The hyperfine ground state of an organic radical with 29 nuclei

A spin 1/2, S₁, has H = Σ A S₁·I (model values, MHz) with 1 × ¹⁴N (I = 1, A = 60), 9 × ¹⁹F (I = 1/2, A = 40), 1 × ¹H (I = 1/2, A = 30), 3 × ¹H (I = 1/2, A = 10), 4 × ¹H (I = 1/2, A = 6), 9 × ¹⁹F (I = 1/2, A = 5), 1 × ¹⁹F (I = 1/2, A = −3) and 1 × ¹H (I = 1/2, A = −12). Bound the lowest energy E₀.

Bounds are rounded outwards (lower ones down, upper ones up), term by term in the sums for δ and for the coupled state. Errors come from the printed bounds.

E₀ is at least the sum of the minima of H's parts, and for spins a ≤ b a dot product lies between −a(b+1) and ab. Nucleus by nucleus, E₀ ≥ −60×(1/2)×(1 + 1) − 9×40×(1/2)×(1/2 + 1) − 30×(1/2)×(1/2 + 1) − 3×10×(1/2)×(1/2 + 1) − 4×6×(1/2)×(1/2 + 1) − 9×5×(1/2)×(1/2 + 1) − 3×(1/2)×(1/2) − 12×(1/2)×(1/2) = −430.5.

Call the groups' total spins S₂ to S₉. A star of bonds has no sign problem, so by Perron–Frobenius the ground state has each at its largest size, K = 1 for S₂, 9×1/2 = 9/2 for S₃, 1/2 for S₄, 3×1/2 = 3/2 for S₅, 4×1/2 = 2 for S₆, 9×1/2 = 9/2 for S₇, 1/2 for S₈ and 1/2 for S₉. Lieb–Mattis gives its total spin, S = |1 + 9/2 + 1/2 + 3/2 + 2 + 9/2 − 1/2 − 1/2 − 1/2| = 25/2. The collinear state gives E₀ ≤ −(1/2)×(60×1 + 40×9/2 + 30×1/2 + 10×3/2 + 6×2 + 5×9/2 + 3×1/2 + 12×1/2) = −156, and group by group E₀ ≥ −60×(1/2)×(1 + 1) − 40×(1/2)×(9/2 + 1) − 30×(1/2)×(1/2 + 1) − 10×(1/2)×(3/2 + 1) − 6×(1/2)×(2 + 1) − 5×(1/2)×(9/2 + 1) − 3×(1/2)×(1/2) − 12×(1/2)×(1/2) = −231.5.

Slice the couplings into nested layers, each with one coupling to a sum of spins S(…):
  20 S₁·S₂ ≥ −20×(1/2)×(1 + 1) = −20
  10 S₁·S(2,3) ≥ −10×(1/2)×(11/2 + 1) = −32.5
  20 S₁·S(2,3,4) ≥ −20×(1/2)×(6 + 1) = −70
  4 S₁·S(2,3,4,5) ≥ −4×(1/2)×(15/2 + 1) = −17
  S₁·S(2…6) ≥ −1×(1/2)×(19/2 + 1) = −5.25
  5 S₁·S(2…7) ≥ −5×(1/2)×(14 + 1) = −37.5
  −3 S₁·S₈ ≥ −3×(1/2)×(1/2) = −0.75
  −12 S₁·S₉ ≥ −12×(1/2)×(1/2) = −3
So E₀ ≥ −186.

The negative couplings give at least −3.75, and the positive ones can be treated better. For spin 1/2 and A > 0 the ground state has every group up and the central spin down, mixed with single flip-flops. Its energy is −ΣAK/2 − δ, where the secular equation reads δ = Σ A²K/(2ΣAK + 2δ − A). Here 2ΣAK = 609 and A²K = 60²×1 = 3600, 40²×9/2 = 7200, 30²×1/2 = 450, 10²×3/2 = 150, 6²×2 = 72, 5²×9/2 = 112.5. The right side falls with δ, so upper and lower bounds alternate, starting from half the largest A:
  δ ≤ 30 gives δ ≥ 3600/609 + 7200/629 + 450/639 + 150/659 + 72/663 + 112.5/664 ≥ 5.91 + 11.44 + 0.7 + 0.22 + 0.1 + 0.16 = 18.53
  δ ≥ 18.53 gives δ ≤ 3600/586.06 + 7200/606.06 + 450/616.06 + 150/636.06 + 72/640.06 + 112.5/641.06 ≤ 6.15 + 11.89 + 0.74 + 0.24 + 0.12 + 0.18 = 19.32
  δ ≤ 19.32 gives δ ≥ 3600/587.64 + 7200/607.64 + 450/617.64 + 150/637.64 + 72/641.64 + 112.5/642.64 ≥ 6.126 + 11.849 + 0.728 + 0.235 + 0.112 + 0.175 = 19.225
  δ ≥ 19.225 gives δ ≤ 3600/587.45 + 7200/607.45 + 450/617.45 + 150/637.45 + 72/641.45 + 112.5/642.45 ≤ 6.129 + 11.853 + 0.729 + 0.236 + 0.113 + 0.176 = 19.236
So E₀ ≥ −3.75 − (609/4 + 19.236) = −175.236.

From above, couple spins of sizes a and b to c (a ⊗ b → c), step by step. In a coupled state Sᵢ acts as gᵢS(X) (projection theorem), with g = 1 at first. Joining X to Y adds the energy G times the product S(X)·S(Y), where G = Σ A gᵢgⱼ over the bonds between them:
  Align S(2,3,4) to 6: g = 1/12 for spin 1/2, 1/6 for spin 1 and 3/4 for spin 9/2.
  Align S(5,6) to 7/2: g = 3/7 for spin 3/2 and 4/7 for spin 2.
  S₁ with S(2,3,4), 1/2 ⊗ 6 → 11/2: product (35.75 − 0.75 − 42)/2 = −3.5, G = 60×(1/6) + 40×(3/4) + 30×(1/12) = 42.5, energy −148.75; g scales by (0.75 − 3.5)/35.75 = −1/13 and 14/13.
  S(1,2,3,4) with S(5,6), 11/2 ⊗ 7/2 → 9: product (90 − 35.75 − 15.75)/2 = 19.25, G = 10×(−1/13)×(3/7) + 6×(−1/13)×(4/7) = −54/91, energy −297/26; g scales by (35.75 + 19.25)/90 = 11/18 and 7/18.
  S(1…6) with S₉, 9 ⊗ 1/2 → 17/2: product (80.75 − 90 − 0.75)/2 = −5, G = −12×(−11/234) = 22/39, energy −110/39; g scales by (90 − 5)/80.75 = 20/19 and −1/19.
  S(1…6,9) with S₇, 17/2 ⊗ 9/2 → 13: product (182 − 80.75 − 24.75)/2 = 38.25, G = 5×(−110/2223) = −550/2223, energy −4675/494; g scales by (80.75 + 38.25)/182 = 17/26 and 9/26.
  S(1…7,9) with S₈, 13 ⊗ 1/2 → 25/2: product (168.75 − 182 − 0.75)/2 = −7, G = −3×(−935/28899) = 935/9633, energy < −0.679.
So E₀ ≤ −148.75 − 297/26 − 110/39 − 4675/494 − 0.679 < −173.13, with S = 25/2.

Diagonalizing 128 states certifies −175.12 ≤ E₀ ≤ −175.11 MHz. Measured from the upper end, and relative to the 19.11 that it gains below the collinear state, the errors are 1336% for nuclei, 295% for groups, 57% for layers, 0.66% for δ and 10% for the coupled state. At total Sᶻ = 25/2, ⟨Sᶻ⟩ ≈ −0.437 for S₁, 0.970 for S₂, 4.419 for S₃, 0.493 for S₄, 1.492 for S₅, 1.993 for S₆, 4.487 for S₇, −0.462 for S₈ and −0.456 for S₉, which add up to it apart from rounding.